How low can the lattice energy of rigid-ion MgFCl be, over all crystal structures?

Ions are modelled as classical hard spheres with central point charges: Mg²⁺ of radius 0.7 Å, F⁻ of radius 1.35 Å and Cl⁻ of radius 1.8 Å. Two ions that don't overlap have the energy Z_i Z_j/r, with r in Å, so the unit is e²/(4πε₀ Å), about 14.4 eV. The radii only define a model, which needn't reproduce a real compound. Bound E₀, the infimum of the Ewald energy per formula unit over all periodic arrangements with the composition MgFCl, at any density and with any cell.

Bounds are rounded outwards (lower ones down, upper ones up), and the separate crystals' energies up. Gaps come from the printed bounds, as does the final percentage saved, which is rounded up.

Onsager spreads each charge over its ion's surface. By Newton's theorem no pair energy changes, and the total with the self-energies Z²/(2R) is a nonnegative field energy. So E₀ ≥ −(4/0.7 + 1/1.35 + 1/1.8)/2 ≈ −(5.7143 + 0.7407 + 0.5556)/2 ≥ −3.51. Shells of like sign may overlap, since that only lowers their repulsion. So the cations' shells can grow by δ if the anions' shrink by δ. The best δ solves 4/(0.7 + δ)² = 1/(1.35 − δ)² + 1/(1.8 − δ)², and δ = 0.59 gives E₀ ≥ −(4/1.29 + 1/0.76 + 1/1.21)/2 ≈ −(3.1008 + 1.3158 + 0.8264)/2 ≥ −2.622.

The contact distances are Mg–Mg 1.4, Mg–F 2.05, Mg–Cl 2.5, F–F 2.7, F–Cl 3.15, Cl–Cl 3.6, and the radius ratios are 0.52 and 0.39. Each structure type (or its antitype) below has its free parameters tuned within a range and is shrunk until ions touch. Only the nearest shells are listed.
type | F around Mg | Cl around Mg | touching, to 0.5% | volume (Å³) | E, at most
PbFCl (c/a = 1.94) | 4 at 2.20, 8 at 4.41 | 4 at 3.05, 1 at 3.59 | F–F, F–Cl, Cl–Cl | 53.9 | −1.943
half-Heusler | 4 at 2.73, 12 at 5.22 | 4 at 2.73, 12 at 5.22 | F–Cl | 62.5 | −1.847
The first is P4/nmm (origin choice 1) with a = 3.819 and c/a = 1.936, Mg at (0, 1/2, 0.147), F at (0, 0, 0), Cl at (0, 1/2, 0.661). Separate crystals, (1/2) MgF₂ (rutile type, −2.3375 each) + (1/2) MgCl₂ (rutile type, −1.8689 each), give −2.103, which is lower.
The PbFCl type lies 0.679 above the better smearing bound. No shells overlap in it, so all of that is field energy.

More generally, replace each pair energy by a smooth h_ij(r) that is no larger beyond contact. If the matrix of Fourier transforms ĥ_ij(k) is positive semidefinite, the sum of h over all pairs and self-pairs is a sum of squares over k, so E₀ ≥ −[h_MgMg(0) + h_FF(0) + h_ClCl(0)]/2. A semidefinite program takes h_ij as a Gaussian-smoothed pair energy plus a polynomial in r² times a Gaussian, and interval arithmetic verifies it. Its dual is the relaxed optimum, a set of neighbour shells (uncertified, and counted only above 0.02 neighbours) that no crystal need have. Gaps are relative to the best lattice energy found.
method | F touching Mg | Cl touching Mg | h_MgMg(0), h_FF(0), h_ClCl(0) | lower bound | gap | seconds (per Gaussian width)
ionic radii | – | – | 5.714, 0.741, 0.556 | −3.51 | 67% | –
shifted radii | – | – | 3.101, 1.316, 0.826 | −2.622 | 25% | –
degree 3 | 3.96 | 4.99 | 2.396, 1.315, 0.915 | −2.313 | 10% | 1.1
degree 7 | 3.77 | 3.01 | 2.328, 1.292, 0.823 | −2.222 | 5.7% | 1.3
degree 15 | 3.72 | 2.87 | 2.320, 1.291, 0.814 | −2.213 | 5.2% | 3.1
degree 23 | 3.72 | 2.86 | 2.320, 1.291, 0.814 | −2.213 | 5.2% | 5.1
So −2.213 ≤ E₀ ≤ −2.103.

nearest shells | relaxed optimum | PbFCl type
Mg around Mg | 11.6 at 3.80, 2.83 at 4.73 | 4 at 3.47, 4 at 3.82
F around Mg | 3.72 at 2.05, 10.3 at 3.88 | 4 at 2.20, 8 at 4.41
Cl around Mg | 2.86 at 2.50, 6.48 at 4.35 | 4 at 3.05, 1 at 3.59
F around F | 7.07 at 2.70, 10.5 at 4.14 | 4 at 2.70, 4 at 3.82
Cl around F | 8.01 at 3.15, 1.43 at 4.61 | 4 at 3.15, 8 at 4.95
Cl around Cl | 0.028 at 3.60, 12 at 5.09 | 4 at 3.60, 4 at 3.82
Without the hard cores between like charges, the bound falls to −2.355, and the optimum has F–F pairs at 2.01 and F–Cl pairs at 2.61.

So forming MgFCl from the separate crystals above can save at most 5.3% of their lattice energy.